Order of two Bloch levels at Γ in a rectangular lattice with plane group p2gg

A particle in the infinite continuum has H = −∇² + V, with

V = 0.6 C₁ − 0.5 C₂
C₁ = cos x cos y
C₂ = sin x sin 2y

The coordinates are the phases bᵢ·r of the cell's reciprocal basis, so ∇² = ∂x² + 0.5∂y², with energies in units of ħ²b₁²/2m. Reciprocal vectors G = (h, j) have integer entries, and |G|² = h² + 0.5j².

At Bloch vector k = (0, 0), sector A is even under (x, y) → (x + π, −y + π), and odd under (−x + π, y + π). Sector B is odd under (−x + π, y + π) and (x + π, −y + π). Bound their lowest levels, E_A and E_B, and Δ = E_B − E_A.

Bounds are rounded outwards (lower ones down, upper ones up). Percentages, and bounds on Δ for this V, come from the printed numbers.

Term by term V ≥ −(0.6×1 + 0.5×1) = −1.1, and subdividing the cell proves V ≥ v = −0.681.

Sector A has symmetrized waves of kinetic energy 0.5, 1.5, 3, …, of which nine are needed.

function | kinetic energy t | mean square
f₁ = sin y | 0.5 | 1/2
f₂ = sin x cos y | 1.5 | 1/4
f₃ = cos x sin 2y | 3 | 1/4
f₄ = sin 2x | 4 | 1/2
f₅ = cos 2x sin y | 4.5 | 1/4
f₆ = sin 3y | 4.5 | 1/2
f₇ = sin x cos 3y | 5.5 | 1/4
f₈ = sin 2x cos 2y | 6 | 1/4
f₉ = cos 2x sin 3y | 8.5 | 1/4

C₁f₁ = (1/2) f₃
C₂f₁ = (1/2) f₂ − (1/2) f₇
Vf₁ = −0.25 f₂ + 0.3 f₃ + 0.25 f₇
C₁f₂ = (1/4) f₄ + (1/4) f₈
C₂f₂ = (1/4) f₁ − (1/4) f₅ + (1/4) f₆ − (1/4) f₉
Vf₂ = −0.125 f₁ + 0.15 f₄ + 0.125 f₅ − 0.125 f₆ + 0.15 f₈ + 0.125 f₉

So f₁ has energy θ = 0.5, and squared couplings (after normalization) w₂ = 0.25²/2 = 0.03125, w₃ = 0.3²/2 = 0.045 and w₇ = 0.25²/2 = 0.03125. Orthogonal to f₁ and f₂, H ≥ t + v ≥ 3 − 0.681 = 2.319. So E = 0.438 is a lower bound if the Schur complement of H − E on f₁ and f₂ is nonnegative. Each other function lowers that by at most the product of its couplings over t + v − E, which leaves 1/2 × [[a, b], [b, c]], with
a = 0.062 − 0.045/1.881 − 0.03125/4.381 ≥ 0.0309
c = 0.531 − 0.0225/2.881 − 0.0234375/3.381 − 0.01125/4.881 − 0.0078125/7.381 ≥ 0.5128
b = −0.125
As a > 0 and ac ≥ b², E_A ≥ 0.438. From above, f₁ + u f₂ has energy (0.5 − 0.25 u + 0.75 u²)/(1 + 0.5 u²), and u = 0.24 gives E_A ≤ 0.470.

Sector B starts at t = 0.5, 1, 1.5, …, of which seven are needed.

function | t | mean square
g₁ = cos y | 0.5 | 1/2
g₂ = cos x | 1 | 1/2
g₃ = sin x sin y | 1.5 | 1/4
g₄ = cos x cos 2y | 3 | 1/4
g₅ = cos 2x cos y | 4.5 | 1/4
g₆ = sin x sin 3y | 5.5 | 1/4
g₇ = sin 2x sin 2y | 6 | 1/4

C₁g₁ = (1/2) g₂ + (1/2) g₄
C₂g₁ = (1/2) g₃ + (1/2) g₆
Vg₁ = 0.3 g₂ − 0.25 g₃ + 0.3 g₄ − 0.25 g₆
C₁g₂ = (1/2) g₁ + (1/2) g₅
C₂g₂ = (1/2) g₇
Vg₂ = 0.3 g₁ + 0.3 g₅ − 0.25 g₇

Here θ = 0.5, and w₂ = 0.3² = 0.09, w₃ = 0.25²/2 = 0.03125, w₄ = 0.3²/2 = 0.045 and w₆ = 0.25²/2 = 0.03125. Keeping g₁ and g₂, with E = 0.283 below 1.5 − 0.681:
a = 0.217 − 0.03125/0.536 − 0.045/2.036 − 0.03125/4.536 ≥ 0.1297
c = 0.717 − 0.045/3.536 − 0.03125/5.036 ≥ 0.698
b = 0.3
As a > 0 and ac ≥ b², E_B ≥ 0.283. From above, g₁ + u g₂ has energy (0.5 + 0.6 u + u²)/(1 + u²), and u = −0.47 gives E_B ≤ 0.360.

So far −0.187 ≤ Δ ≤ −0.078, which already puts B lower. Now let P project on a sector's n functions of least kinetic energy, listed above or not. Ritz's upper bound ignores the rest. Schur's lower bound keeps the couplings to them, but lowers V to −0.681 among them. Aronszajn's lowers W = V + 0.681 ≥ 0 to WP(PWP)⁻¹PW, and also bounds the second level, which Temple's inequality needs.

sector | n | Ritz (upper) | Schur | Aronszajn | Temple | (upper − best lower)/splitting | time
A | 1 | 0.500 | 0.395 | 0.407 | 0.245 | 72% | 4 ms
A | 3 | 0.4526 | 0.4438 | 0.4441 | 0.4178 | 6.6% | 4 ms
A | 7 | 0.44524 | 0.44511 | 0.44511 | 0.44445 | 0.10% | 4 ms
A | 16 | 0.4451264 | 0.4451250 | 0.4451250 | 0.4451077 | 0.0011% | 4 ms
B | 1 | 0.50 | 0.07 | 0.16 | −1.12 | 262% | 3 ms
B | 3 | 0.338 | 0.310 | 0.311 | 0.237 | 21% | 3 ms
B | 7 | 0.3173 | 0.3153 | 0.3153 | 0.3043 | 1.5% | 4 ms
B | 17 | 0.3155405 | 0.3155391 | 0.3155391 | 0.3155131 | 0.0011% | 5 ms

Hence −0.1295873 ≤ Δ ≤ −0.1295845, and B is lower. Among all the levels at this k (uncertified), E_A is band 3 and E_B is band 2.

First-order perturbation theory gives Δ = 0, missing the splitting. Second order gives 0.5 − 0.03125/1 − 0.045/2.5 − 0.03125/5 ≈ 0.44450 for A, which is provably too low, by about 0.48% of |Δ|. For B it gives 0.5 − 0.09/0.5 − 0.03125/1 − 0.045/2.5 − 0.03125/5 ≈ 0.26450, which is provably too low, by about 39% of |Δ|.

With λV in place of V, the two unrounded second-order sums predict Δ ≈ −0.18 λ².

λ | predicted | certified Δ
−1 | −0.180 | [−0.130, −0.129]
0.25 | −0.0113 | [−0.0110, −0.0109]
0.5 | −0.0450 | [−0.0405, −0.0404]
1 | −0.180 | [−0.130, −0.129]
2 | −0.720 | [−0.325, −0.324]
4 | −2.88 | [−0.611, −0.610]